3 particles with the Coulomb repulsion 1/r in a periodic 3D cell

3 identical classical particles lie in a periodic cell of volume 3, which is the primitive cell of a bcc lattice. They and their images interact by v(r) = 1/r, in a uniform neutralizing background. Enclose e₀, the least value of the energy per particle e.

Bounds, including those on the frustration, are rounded outwards (lower ones down, upper ones up). Gaps come from the printed bounds.

The edges are 1.574, 1.574, 1.574, and the wave exp(2πik·x) with indices (n₁ n₂ n₃) has k² = q/1.651, where q = n₁² + n₂² + n₃² + n₁n₂ + n₁n₃ + n₂n₃. Take Ewald's split v = s + w with s = erfc(√π r)/r, and let a hat denote the Fourier transform. Then e = b + ½ Σ s(r) + ½ Σ m ŵ(k). The first sum is over a particle's partners and images, averaged over particles, and the second over k ≠ 0, with m = |Σ exp(2πik·x)|²/9. The constant is b = [−ŝ(0) − w(0)]/2 = −1.5. Both sums are nonnegative, and a particle's own images give 0.000212, so e₀ ≥ −1.500.

A Bravais lattice fits if its reciprocal basis has integer indices with determinant ±3. The best found are:
basis | q | first three r (partners) | ½ Σ s | ½ Σ m ŵ | e, at most
(1 0 0) (1 −1 −1) (0 1 −2) | 1, 2, 3 | 0.857 (2), 1.004 (4), 1.354 (4) | 0.0619 | 0.0878 | −1.3503
(1 0 0) (0 1 −1) (1 −1 −2) | 1, 1, 5 | 0.606 (2), 1.211 (2), 1.32 (8) | 0.218 | 0.169 | −1.113
(1 0 0) (0 1 0) (1 1 −3) | 1, 1, 6 | 0.525 (2), 1.049 (2), 1.484 (6) | 0.3684 | 0.2371 | −0.894
The best of 303 numerical descents is lower by 0.0352. Its fractional coordinates are about (0 0 0), (0.25 0.75 0.5), (0.5 0.5 0). A particle's nearest partners average 1.33 at 0.91, 5.33 at 1.02 and 2.67 at 1.28, and its verified energy gives e₀ ≤ −1.3855.

Following Delsarte and Yudin, move a function g(x) = Σ g_k cos(2πk·x)/3 from the first sum to the second. Both stay nonnegative if g lies below s summed over images and g_k ≥ −ŵ(k), and the bound rises by [g₀ − g(0)]/2. Linear programs find g, and Taylor bounds on boxes prove the inequality. Gaps are relative to the 0.115 between b and the upper bound. Unused waves have g_k = 0, so their ½ Σ m ŵ is dropped, which is listed for the best trial on the same scale. The relaxed (dual) optimum can give an unused wave an impossible m ≤ −0.002, and the first with k² < 5.5 is named.
q up to | waves | lower bound | gap | dropped | violated | seconds
1 | 12 | −1.4047 | 17% | 13% | m(3 −1 −1) = −0.33 | 0.08
2 | 18 | −1.3949 | 8.2% | 2.6% | m(3 −1 −1) = −0.33 | 0.09
4 | 54 | −1.3910 | 4.8% | under 0.1% | m(3 −1 −1) = −0.33 | 0.1
6 | 86 | −1.3869 | 1.2% | under 0.1% | – | 0.2
8 | 140 | −1.3869 | 1.2% | under 0.1% | – | 0.2
So −1.3869 ≤ e₀ ≤ −1.3855.

The waves of the best certificate, with m averaged over those related by symmetry (uncertified; 0 means zero within the solvers' tolerance):
indices | number | q | k | ŵ | ŵ + g_k | m, relaxed | m, trial
(1 0 0) | 12 | 1 | 0.778 | 0.0784 | 0 | 0.11 | 0.11
(1 1 −1) | 6 | 2 | 1.101 | 0.00584 | 0 | 0.67 | 0.70
(2 0 −1) | 24 | 3 | 1.348 | 0.000581 | 0 | 0.44 | 0.41
(2 0 0) | 12 | 4 | 1.557 | 6.50×10⁻⁵ | 0 | 0.33 | 0.41
(2 1 −1) | 24 | 5 | 1.740 | 7.75×10⁻⁶ | 0 | 0.11 | 0.11
(3 −1 −1) | 8 | 6 | 1.906 | 9.64×10⁻⁷ | 0.0030 | 0 | 0.11
(3 0 −1) | 48 | 7 | 2.059 | 1.23×10⁻⁷ | 0 | 0.44 | 0.41
(2 2 −2) | 6 | 8 | 2.201 | 1.61×10⁻⁸ | 0 | 0.67 | 1
Over all waves, and from unrounded values, the trial's ½ Σ (ŵ + g_k) m is 98% of the gap, with 98% from (3 −1 −1), and its pairs' s − g is the rest.

The infinite bcc crystal has e = −1.44423. This cell provably frustrates it, by between 0.0573 and 0.0588 per particle.